Bound states of a tree with nine attractive vertices and four leads

The wires are AB, CD, DE, EG, FH, FI, GJ of length 1; AC, DF, JK of length 2; JM, KL, MN of length 3. Half-infinite leads start at F (two of them), K and M. A continuous ψ has the energy ∫ψ′² + Σαψ(vertex)², with α = −1 at A, B, C, D, E, F, G, I and N; α = 0 at H, J, K, L and M. Count the levels λ = −κ² below the continuum, and bound them.

Bounds on λ and κ are rounded outwards (lower ones down, upper ones up), and for the supersolution κ coth κℓ is rounded down and κ/sinh κℓ up. Percentages and factors come from the printed bounds, and are rounded up.

For given vertex values, named after the vertices, the least energy is approached with ψ linear on the wires and nearly constant on the leads:

A²/2 + C²/2 + 3D²/2 + E² + 3F²/2 + G² + H² + 11J²/6 + 5K²/6 + L²/3 + 2M²/3 − 2N²/3 − 2AB − AC − 2CD − 2DE − DF − 2EG − 2FH − 2FI − 2GJ − JK − 2JM/3 − 2KL/3 − 2MN/3
= (H − F)² + (1/3)(L − K)² + (1/2)(K − J)² − (2/3)(N + M/2)² + (5/6)(M − 2J/5)² + (6/5)(J − 5G/6)² + (1/6)(G − 6E)² − 5(E + D/5)² + (1/2)(A − 2B − C)² − 2(B + C/2)² + (1/2)(C − 2D)² − (3/10)(D + 5F/3)² + (4/3)(F − 3I/4)² − (3/4)I².

With five negative squares, there are exactly five negative levels.

Cutting every wire at its midpoint lowers all levels, and forcing ψ = 0 at a vertex's neighbours raises the lowest. Either way, each attractive vertex is left at the centre of a star, whose κ solves one equation.

vertex | cut star | pinned star
A, C | κ[tanh(κ/2) + tanh(κ)] = 1, κ ≤ 0.888 | unbound: Σ1/ℓ = 3/2 ≥ 1
B, I | κ[tanh(κ/2)] = 1, κ ≤ 1.544 | unbound: Σ1/ℓ = 1 ≥ 1
D | κ[2 tanh(κ/2) + tanh(κ)] = 1, κ ≤ 0.745 | unbound: Σ1/ℓ = 5/2 ≥ 1
E, G | κ[2 tanh(κ/2)] = 1, κ ≤ 1.044 | unbound: Σ1/ℓ = 2 ≥ 1
F | κ[2 + 2 tanh(κ/2) + tanh(κ)] = 1, κ ≤ 0.369 | unbound: Σ1/ℓ = 5/2 ≥ 1
N | κ[tanh(3κ/2)] = 1, κ ≤ 1.082 | κ[coth(3κ)] = 1, κ ≥ 0.994

So −2.39 ≤ λ₁ ≤ −0.988.

For given vertex values, the least energy plus κ²∫ψ² is a quadratic form. Its matrix Q has the diagonal α + κ×(leads) + Σκ coth κℓ and the off-diagonals −κ/sinh κℓ. At κ = 1.17, (κ coth κℓ, κ/sinh κℓ) is (1.419, 0.804) for ℓ = 1; (1.191, 0.228) for ℓ = 2; (1.172, 0.071) for ℓ = 3. Rounded down and applied to (26, 50, 5, 2, 2, 1, 2, 1, 2, 1, 1, 1, 1, 1), Q gives

A: 1.610×26 − 0.804×50 − 0.228×5 = 0.52
B: 0.419×50 − 0.804×26 = 0.046
C: 1.610×5 − 0.228×26 − 0.804×2 = 0.514
D: 3.029×2 − 0.804×(5 + 2) − 0.228×1 = 0.202
E: 1.838×2 − 0.804×(2 + 2) = 0.46
F: 5.369×1 − 0.228×2 − 0.804×(1 + 2) = 2.501
G: 1.838×2 − 0.804×(2 + 1) = 1.264
H: 1.419×1 − 0.804×1 = 0.615
I: 0.419×2 − 0.804×1 = 0.034
J: 3.782×1 − 0.804×2 − 0.228×1 − 0.071×1 = 1.875
K: 3.533×1 − 0.228×1 − 0.071×1 = 3.234
L: 1.172×1 − 0.071×1 = 1.101
M: 3.514×1 − 0.071×(1 + 1) = 3.372
N: 0.172×1 − 0.071×1 = 0.101

Such a positive vector with no negative row (a supersolution) makes Q positive semidefinite, so λ₁ ≥ −1.3689. In general Q has one negative pivot for each level below −κ². Take the pivots from A to N.

At κ = 1.164 they are 1.60, 0.011, 0.307, 0.901, 1.11, 5.25, 1.24, 1.29, 0.280, 3.24, 3.50, 1.16, 3.49, 0.165, and at 1.163 the negative one is D's −2.8, so −1.3549 ≤ λ₁ ≤ −1.3525.
At κ = 0.999 they are 1.35, −0.225, 1.43, 2.15, 1.29, 4.61, 1.06, 1.16, 0.134, 2.67, 3.01, 1.00, 3.00, 0.00066, and at 0.998 the negative ones are B's −0.23 and N's −0.00033, so −0.9981 ≤ λ₂ ≤ −0.9960.
At κ = 0.861 they are 1.15, −0.445, 1.20, 1.73, 1.02, 4.03, 0.695, 1.04, 0.0021, 0.815, 2.53, 0.864, 2.58, −0.136, and at 0.86 the negative ones are B's −0.45, J's −0.30 and N's −0.14, so −0.7414 ≤ λ₃ ≤ −0.7396.
At κ = 0.749 they are 1.01, −0.645, 1.04, 1.39, 0.762, 3.53, 0.247, 0.924, −0.148, 0.102, 1.13, 0.743, 1.75, −0.249, and at 0.748 the negative ones are B's −0.65, I's −0.15, M's −20 and N's −0.23, so −0.5611 ≤ λ₄ ≤ −0.5595.
At κ = 0.119 they are 0.514, −1.93, 0.515, −0.413, 3.42, 1.93, 0.655, 0.440, −1.28, 0.477, 0.462, 0.117, −0.148, 0.068, and at 0.118 the negative ones are B's −1.9, D's −0.41, I's −1.3, M's −0.18 and N's −0.063, so −0.01417 ≤ λ₅ ≤ −0.01392.

Against those upper bounds, κ² of the deepest cut stars overstates the binding energies by at most 77%, a factor of 2.4, 59%, 95% and a factor of 79, and the supersolution, with κ set just above the numerical ground state's, overstates the first by at most 1.3%.

With R the inverse of the zero-energy form's matrix, changing one α by −1/Rᵥᵥ makes that form singular, and a level passes through zero.

vertex | α | Rᵥᵥ | the count becomes
A | −1 | 0 | 5 for every α
B | −1 | −10/3 | 4 for α ≥ −7/10 ≈ −0.700
C | −1 | −34/3 | 4 for α ≥ −31/34 ≈ −0.912
D | −1 | −10/3 | 4 for α ≥ −7/10 ≈ −0.700
E | −1 | −1/3 | 4 for α ≥ 2
F | −1 | 0 | 5 for every α
G | −1 | −6 | 4 for α ≥ −5/6 ≈ −0.833
H | 0 | 1 | 6 for α < −1
I | −1 | −4/3 | 4 for α ≥ −1/4
J | 0 | −10/3 | 4 for α ≥ 3/10 ≈ 0.300
K | 0 | −4/3 | 4 for α ≥ 3/4
L | 0 | 5/3 | 6 for α < −3/5
M | 0 | 2/3 | 6 for α < −3/2
N | −1 | −4/3 | 4 for α ≥ −1/4